Is Seidl's plan optimal for four electrons with a softened Coulomb repulsion?

On a continuous line, the unit cells from x = 0 to 11 have constant densities ρ = A 0.4, B 0.2, C 0.2, D 0.4, E 0.6, F 0.6, G 0.5, H 0.3, J 0.2, K 0.2, L 0.4. Pairs at distance d repel with w = 1/√(d² + 4). V is the least mean repulsion of any plan, a joint distribution of the 4 positions with density ρ.

Bounds on V are rounded outwards (lower ones down, upper ones up), and percentages come from the printed numbers. Numbers after “at least” are rounded down, and those after “within” up, as is the constant κ.

With ∫xρ = 21.7 and ∫x²ρ ≈ 151.933, the mean d² of a pair is at most (2/3)(151.933 − 470.89/4) ≈ 22.81, which would need a fixed centre of mass. As w is falling and convex in d², V ≥ 1.158.

The running totals of ρ are 0.4, 0.6, 0.8, 1.2, 1.8, 2.4, 2.9, 3.2, 3.4, 3.6, 4. Seidl's plan puts particles where they reach t, t + 1, t + 2 and t + 3, for t uniform in (0, 1), moving linearly through
t | positions | repulsion, at the unrounded positions
0 | 0, 3.5, 5.33, 7.33 | 1.509
0.2 | 0.5, 4, 5.67, 8 | 1.491
0.4 | 1, 4.33, 6, 9 | 1.423
0.6 | 2, 4.67, 6.4, 10 | 1.424
0.8 | 3, 5, 6.8, 10.5 | 1.496
0.9 | 3.25, 5.17, 7, 10.75 | 1.498
1 | 3.5, 5.33, 7.33, 11 | 1.488
Integrating over t gives V ≤ 1.46574. The plan would be optimal if w were convex in d, but w is concave below d ≈ 1.41. The tangent at d = 2.55 stays under w down to 0, and using it on that stretch makes w convex and gives V ≥ 1.45629. The two differ because neighbours come within 1.67.

A plan on cell centres becomes a continuous one, with the same distances, when all particles slide together across their cells. This one gives V ≤ 1.485:
probability | cells | d | repulsion, rounded
0.2 | ADFH | 3, 5, 7, 2, 4, 2 | 0.2774 + 0.1857 + 0.1374 + 0.3536 + 0.2236 + 0.3536 = 1.5313
0.2 | AEFJ | 4, 5, 8, 1, 4, 3 | 0.2236 + 0.1857 + 0.1213 + 0.4472 + 0.2236 + 0.2774 = 1.4788
0.2 | BEGK | 3, 5, 8, 2, 5, 3 | 0.2774 + 0.1857 + 0.1213 + 0.3536 + 0.1857 + 0.2774 = 1.4011
0.2 | CEGL | 2, 4, 8, 2, 6, 4 | 0.3536 + 0.2236 + 0.1213 + 0.3536 + 0.1581 + 0.2236 = 1.4338
0.1 | DFGL | 2, 3, 7, 1, 5, 4 | 0.3536 + 0.2774 + 0.1374 + 0.4472 + 0.1857 + 0.2236 = 1.6249
0.1 | DFHL | 2, 4, 7, 2, 5, 3 | 0.3536 + 0.2236 + 0.1374 + 0.3536 + 0.1857 + 0.2774 = 1.5313

For a lower bound, take any plan and round each coordinate up or down at random, independently and without bias, to a mesh of spacing h. That adds a variance of h²/6 on average, so if w″ ≤ κ the repulsion rises by at most κh²/6 for each pair, or κh² in all. Here w″ peaks at d² = 6, and κ = 0.0253 suffices. Whatever the plan, each cell's weight goes equally to its ends, giving node occupations m. So for any potential u on the nodes, the rounded plan costs at least the mesh bound, Σmu + min(repulsion − Σu), minimized over all their configurations. For h = 1, with an optimal u rounded:
x = 0, 1, 2, 3, 4, 5, 6, 7, 8, 9, 10, 11: m = 0.2, 0.3, 0.2, 0.3, 0.5, 0.6, 0.55, 0.4, 0.25, 0.2, 0.3, 0.2; u = 0.029, 0.126, 0.257, 0.387, 0.549, 0.594, 0.549, 0.471, 0.325, 0.195, 0.097, 0
Rounded down, Σmu is 1.4817 and the minimum is −0.0189, with particles at 2, 4, 6 and 9.

Finer meshes, with upper bounds from sliding plans across cells of side h (the best of which stands for V in gap/V), give
h | nodes | mesh bound | κh², rounded up | V ≥ | V ≤ | gap/V | time
1 | 12 | 1.462 | 0.026 | 1.436 | 1.485 | 3.3% | 0.02 s
1/2 | 23 | 1.4662 | 0.0064 | 1.4598 | 1.4697 | 0.68% | 0.03 s
1/4 | 45 | 1.46582 | 0.00159 | 1.46423 | 1.46669 | 0.17% | 0.2 s
1/8 | 89 | 1.46576 | 0.00040 | 1.46536 | 1.46598 | 0.042% | 2 s

The best of these bounds are 1.46536 ≤ V ≤ 1.46574, so Seidl's plan is within 0.026%, but not proved optimal. Changing the range in w = 1/√(d² + s), and taking the better of the mesh h = 1/8 and the bounds from Seidl's plan:
s | V ≥ | V ≤ | Seidl's plan | which is
0.25 | 1.8072 | 1.8073 | 1.8073 | optimal, as the tangent at d = 0.64 leaves w unchanged at all its distances
1 | 1.7110 | 1.7111 | 1.7111 | optimal, as the tangent at d = 1.28 leaves w unchanged at all its distances
9 | 1.245188 | 1.245438 | 1.245890 | too high by at least 0.036%
36 | 0.81846 | 0.81853 | 0.82297 | too high by at least 0.54%